Cutting benzo[c]chrysene into fragments: lower bounds in the Hubbard model

The molecule is C₂₂H₁₄, with the SMILES c1ccc2c(c1)ccc1c2ccc2ccc3ccccc3c21. Its 22 carbons, numbered in that order, have one π orbital each, and the 26 bonds are 1–2–3–4–5–6, 7–8–…–22, 1–6, 4–10, 5–7, 9–22, 13–22 and 16–21. The Hamiltonian is H = −t Σ hᵢⱼ + U Σ nᵢ↑nᵢ↓, where hᵢⱼ = Σσ (c†ᵢσ cⱼσ + h.c.) hops along a bond. Here t = 1 and U = 3, so energies are in units of t.

We bound E₀, the lowest energy of this finite lattice model with 22 π electrons, using interacting pieces of at most six atoms.

Bounds are rounded outwards (lower ones down, upper ones up), unless marked “about”. Gaps and percentages come from the printed numbers.

From above, the best determinant found, which breaks spin symmetry with |n↑ − n↓| up to 0.60, gives −15.127 and a matrix-product state of bond dimension 300 gives E₀ ≤ −17.612, with a hopping energy of −27.7. For a lower bound, put xᵢ = nᵢ − 1 and qᵢ = xᵢ²/2. Since Σxᵢ = 0, the on-site terms equal 3Σqᵢ. If H is cut into pieces, E₀ is at least the sum of their lowest eigenvalues, each taken over all electron numbers N and spins S (Anderson's bound).

Start with the stars (an atom and its neighbours). Each term is shared equally among those of the 22 pieces that contain it. Like pieces share a row.

piece | how many | N, S | energy ≥
−(1/2)(h₁₂ + h₂₃) + q₁ + q₂ + q₃ | 4 | 3, 1/2 | −0.9101
−(1/2)(h₁₆ + h₅₆) + q₁ + q₆ + (3/4)q₅ | 10 | 3, 1/2 | −0.9389
−(1/2)(h₃₄ + h₄₅ + h₄,₁₀) + q₃ + (3/4)(q₄ + q₅ + q₁₀) | 4 | 4, 1 | −1.2667
−(1/2)(h₄₅ + h₅₆ + h₅₇) + (3/4)(q₄ + q₅) + q₆ + q₇ | 3 | 4, 1 | −1.2426
−(1/2)(h₉,₂₂ + h₁₃,₂₂ + h₂₁,₂₂) + (3/4)(q₉ + q₁₃ + q₂₁ + q₂₂) | 1 | 4, 1 | −1.2903

So E₀ ≥ −4×0.9101 − 10×0.9389 − 4×1.2667 − 3×1.2426 − 1.2903 = −23.1143. The pieces' ground states disagree: ⟨h₃₄⟩ is 1.04 in {3, 4, 5, 10} but 1.37 in {2, 3, 4} (the trial state has 1.03), and ⟨q₂₂⟩ is 0.103 in {8, 9, 10, 22} but 0.205 in {9, 13, 21, 22} (the trial state has 0.166). Moving a little of a term to the piece where it contributes the higher energy raises the sum.

The next table tunes the shares, then adds a free-electron piece that spans the whole graph (its minimum is −Σ|one-electron levels|), and then lets overlapping pieces trade terms Sᵢ·Sⱼ, xᵢxⱼ and longer hops that cancel in the sum.

pieces | how many | atoms in each | equal | tuned | free piece | trades | gap/hopping energy | seconds
bonds | 26 | 2 | −38.11 | −38.06 | −26.99 | −26.99 | 34% | 2.5
stars | 22 | 3–4 | −23.12 | −20.78 | −20.78 | −20.73 | 11% | 5.2
connected triples | 38 | 3 | −25.60 | −23.81 | −22.47 | −22.42 | 17% | 11
hexagons | 5 | 6 | −22.03 | −21.99 | −20.87 | −20.67 | 11% | 7.9
connected sets of four | 65 | 4 | −25.67 | −20.45 | −20.45 | −19.60 | 7.2% | 99
bonds with all their neighbours | 26 | 4–6 | −22.94 | −20.16 | −20.16 | −19.03 | 5.1% | 100

For the bonds with all their neighbours, the three steps remove 52%, 0% and 21% of the equal shares' gap. The connected sets of four end above the hexagons, although the latter have up to six atoms. Without the free piece, the tuned bonds do worse than simply dropping U, which gives about −30.94.

Here is a whole certificate on the hexagons, with the shares from the column “free piece” rounded. A piece's slack is its mean in the trial state less its bound.

piece | copies | N, S | energy ≥ | slack
−(h₁₂ + h₁₆) − 0.9h₂₃ − 0.6h₃₄ − 0.3h₄₅ − 0.7h₅₆ + 3(q₁ + q₂ + q₃ + q₆) + 1.7q₄ + 1.5q₅ | 1 | 6, 0 | −3.117 | 0.287
−0.3(h₄₅ + h₄,₁₀ + h₉,₁₀) − 0.7(h₅₇ + h₈₉) − 0.9h₇₈ + 1.3q₄ + 1.5q₅ + 3(q₇ + q₈) + 2.2q₉ + q₁₀ | 1 | 6, 0 | −2.090 | 0.574
−0.3(h₉,₁₀ + h₉,₂₂ + h₁₃,₂₂) − 0.7(h₁₀,₁₁ + h₁₂,₁₃) − 0.9h₁₁,₁₂ + 0.8q₉ + 2q₁₀ + 3(q₁₁ + q₁₂) + 1.5q₁₃ + 1.6q₂₂ | 1 | 6, 0 | −2.103 | 0.508
−0.7(h₁₃,₁₄ + h₁₅,₁₆) − 0.3(h₁₃,₂₂ + h₁₆,₂₁) − 0.9h₁₄,₁₅ − 0.2h₂₁,₂₂ + 1.5q₁₃ + 3(q₁₄ + q₁₅) + 1.6q₁₆ + 0.9q₂₁ + 1.4q₂₂ | 1 | 6, 0 | −2.039 | 0.507
−0.7(h₁₆,₁₇ + h₂₀,₂₁) − 0.3h₁₆,₂₁ − (h₁₇,₁₈ + h₁₈,₁₉ + h₁₉,₂₀) + 1.4q₁₆ + 3(q₁₇ + q₁₈ + q₁₉ + q₂₀) + 2.1q₂₁ | 1 | 6, 0 | −3.314 | 0.309
−0.1(h₂₃ + h₇₈ + h₁₁,₁₂ + h₁₄,₁₅) − 0.4(h₃₄ + h₄₅ + h₉,₁₀ + h₁₃,₂₂ + h₁₆,₂₁) − 0.7(h₄,₁₀ + h₉,₂₂) − 0.3(h₅₆ + h₅₇ + h₈₉ + h₁₀,₁₁ + h₁₂,₁₃ + h₁₃,₁₄ + h₁₅,₁₆ + h₁₆,₁₇ + h₂₀,₂₁) − 0.8h₂₁,₂₂ | 1 | free | −8.258 | 1.124

So E₀ ≥ −3.117 − 2.090 − 2.103 − 2.039 − 3.314 − 8.258 = −20.921. The slacks add up to 3.309, which is this certificate's gap, and 34% of that lies in the free piece. The best entry in the table of all the cuts gives −19.03 ≤ E₀ ≤ −17.612.